Quantum free energy of scalar vibrations on a two-dimensional net with coordination 4 and 6 at T = 1/2

The infinite net has sites A and B in each cell (r₁,r₂). The bonds are A–A(0,1), A–B, A–B(−1,0), A–B(0,−1), A–B(0,1) and their translates, where a bare letter means cell 0. Each site has one displacement u, with mass 1 and a pinning energy (1/2)u². Bonds have energy ½κ(u − u′)², with κ = 1 on every bond. With ħ and Boltzmann's constant 1, bound W, the excess of the quantum over the classical free energy per mode.

Bounds are rounded outwards (lower ones down, upper ones up), and the gaps between them come from the printed numbers. The factor by which the site weights grow is rounded up to a multiple of 1/2.

W is the mean of g = T ln(sinh y/y), y = √x, over the eigenvalues x = ω² of D, the matrix of force constants. As a sum of T ln(1 + x/ν²) over Matsubara frequencies ν, g(x) has derivatives of alternating sign. The absolute entries of D map the site weights (3, 2) to (35, 22), at most 12 times as much, so x ≤ 12, and pinning gives x ≥ 1.

Summing the squares in a row of Dᵏ gives the diagonal of D²ᵏ.
At A, D²: 7² + 6×1² = 55; D⁴: 55² + 3×12² + 2×11² + 10² + 2×2² + 10×1² = 3817; D⁶: 453² + 2×122² + 118² + 2×101² + 82² + 2×36² + 4×17² + 6×15² + 5×3² + 8×2² + 5×1² = 281207.
At B, D²: 5² + 4×1² = 29; D⁴: 29² + 12² + 2×11² + 10² + 2×2² + 12×1² = 1347; D⁶: 189² + 118² + 2×101² + 82² + 2×29² + 4×16² + 8×15² + 3×3² + 4×2² + 11×1² = 81331.

For k = 0, 1, …, the moments mₖ = ⟨xᵏ⟩ begin 1, 6, 42, 321, 2582, 21421, 181269, 1554958. The means of (12 − x)xᵏ begin 6, 30, 183, 1270, 9563, 75783. Those of (x − 1)xᵏ begin 5, 36, 279, 2261, 18839, 159848, and with both factors 24, 153, 1087, 8293.

A Gauss, Radau or Lobatto rule replaces the spectrum by a few weighted nodes with the same moments up to order K, fixing none, one or both ends of x's range as nodes. The others are the roots of a polynomial that is orthogonal under the weight which vanishes at those ends. The rule integrates a Hermite interpolant of g, whose remainder has one sign, so rules with a node at 1 give lower bounds and the others upper bounds.
K = 1: Lobatto gives (6/11) g(1) + (5/11) g(12) ≈ 0.044 + 0.347, so W ≥ 0.391.
   Gauss gives g(6), so W ≤ 0.427.
K = 2: Radau gives (6/31) g(1) + (25/31) g(36/5) ≈ 0.0156 + 0.4026, so W ≥ 0.4182.
   Radau gives (6/7) g(5) + (1/7) g(12) ≈ 0.31145 + 0.10911, so W ≤ 0.4206.
K = 3: Lobatto gives (6/43) g(1) + (512/645) g(51/8) + (1/15) g(12) ≈ 0.01126 + 0.35685 + 0.05092, so W ≥ 0.41903.
   Gauss, from the roots of 2x² − 23x + 54, gives 0.449233 g((23 − √97)/4) + 0.550767 g((23 + √97)/4) ≈ 0.111859 + 0.307463, so W ≤ 0.41933.
K = 4: Radau, from the roots of 99x² − 1261x + 3555, gives (147/2393) g(1) + 0.4783024 g(4.21205) + 0.4602684 g(8.52532) ≈ 0.004959 + 0.149128 + 0.265168, so W ≥ 0.419255.
   Radau, from the roots of 66x² − 710x + 1537, gives 0.3866200 g(3.003187) + 0.5939433 g(7.754389) + (49/2521) g(12) ≈ 0.0885832 + 0.3158511 + 0.0148450, so W ≤ 0.419280.

Gaps are relative to the last row's midpoint, W ≈ 0.419.
K | W ≥ | W ≤ | gap/W
5 | 0.4192610 | 0.4192640 | 0.00072%
6 | 0.41926286 | 0.41926325 | 9.3×10⁻⁵%
These rules and 20 exact moments took 0.03 s. The Wigner–Kirkwood series begins 1/2 − 7/60 + 107/1890 − 1291/37800 ≈ 0.4058. At K = 6, knowing only x ≤ 24 gives W ≤ 0.41926351, and having no ceiling W ≤ 0.41926399, which multiply the gap by 1.7 and 2.9. A floor of 0 in place of 1 gives W ≥ 0.41926270, which multiplies it by 1.4.

The derivatives of √x and ln x alternate too, so the K = 6 rules put the zero-point energy per mode at 1.19430 ≤ ⟨ω⟩/2 ≤ 1.19464. Applied to T ln(2 sinh y), which includes the classical T ln(ω/T), they give the whole free energy per mode, 1.18591 ≤ f ≤ 1.18668.